Casimir bounds for Fe₄ as an open chain of 4

Sites 1, 4 are Fe³⁺ (s = 5/2); sites 2, 3 are Fe²⁺ (s = 2). H = Σ J Sᵢ·Sⱼ over 3 bonds (model values, cm⁻¹):
J = 6 on 1–2, 3–4
J = −2 on 2–3
Bound E₀, the lowest of its 900 energies, by splitting H into solvable pieces.

Bounds are rounded outwards (lower ones down, upper ones up). Gaps, the slack and its shares come from the printed numbers.

If H is a sum of pieces, E₀ is at least the sum of their lowest eigenvalues. S(A) sums the spins on the sites A, so S(A)² = Σ s(s+1) + 2Σ Sᵢ·Sⱼ. Two such spins of sizes a and b, coupled to c (written a ⊗ b → c), have S(A)·S(B) = [c(c+1) − a(a+1) − b(b+1)]/2. Images are under (1 4)(2 3).

Minimizing each bond, E₀ ≥ −2×6×2×(5/2 + 1) − 2×2×2 = −92. Stars such as S₂·S(1,3) gain nothing.

Any state's mean energy bounds E₀ from above. A collinear state with 2, 3 down satisfies every bond and gives −2×30 − 8 = −68. In a coupled state Sᵢ acts as gᵢS(A) (projection theorem), with g = 1 at first. Joining A to B adds the energy K times the product S(A)·S(B), where K = Σ J gᵢgⱼ over the bonds between them:
  S₁ with S₂, 5/2 ⊗ 2 → 1/2: product (0.75 − 8.75 − 6)/2 = −7, K = 6, energy −42; g scales by (8.75 − 7)/0.75 = 7/3 and −4/3.
  S(1,2) with S₄, 1/2 ⊗ 5/2 → 3: product (12 − 0.75 − 8.75)/2 = 1.25, K = 0, energy 0; g scales by (0.75 + 1.25)/12 = 1/6 and 5/6.
  S(1,2,4) with S₃, 3 ⊗ 2 → 1: product (2 − 12 − 6)/2 = −8, K = −2×(−2/9) + 6×(5/6) = 49/9, energy −392/9.
So E₀ ≤ −42 − 392/9 = −770/9, with S = 1.

method | certified E₀ | relative gap to −87.618
3 bonds | ≥ −92.000 | 5.0%
+ 2 stars | ≥ −92.000 | 5.0%
+ mixtures of S(A)², S(B)², S(A)·S(B) (<0.1 s) | ≥ −92.000 | 5.0%
SDP, ⟨O†O⟩ ≥ 0 for O linear in the spins (4 moments, <0.1 s) | ≥ −98.949 | 13%
SDP, O quadratic (17 moments, <0.1 s) | ≥ −87.866 | 0.28%
collinear | ≤ −68.000 | 22%
coupled | ≤ −85.555 | 2.4%
diagonalization (blocks ≤ 20, <0.1 s) | −87.619 to −87.618 | 0

Uncertified ⟨Sᵢ·Sⱼ⟩, averaged over images, in the ground state (coupled state in brackets): −6.85 (−6.83) on 1–2, 2.69 (1.78) on 2–3. The last split's slack, −87.618 + 92 = 4.382, divides among its pieces by how far their means in that state (from unrounded correlations) exceed their minima:
piece | mean | minimum | share with images
−2 S₂·S₃ | −5.39 | −8 | 60%
6 S₁·S₂ | −41.116 | −42 | 40%

Diagonalization finds S = 1 for the ground state. It puts other total spins, led by 0, above −83.853, so at least 3.765 cm⁻¹ higher.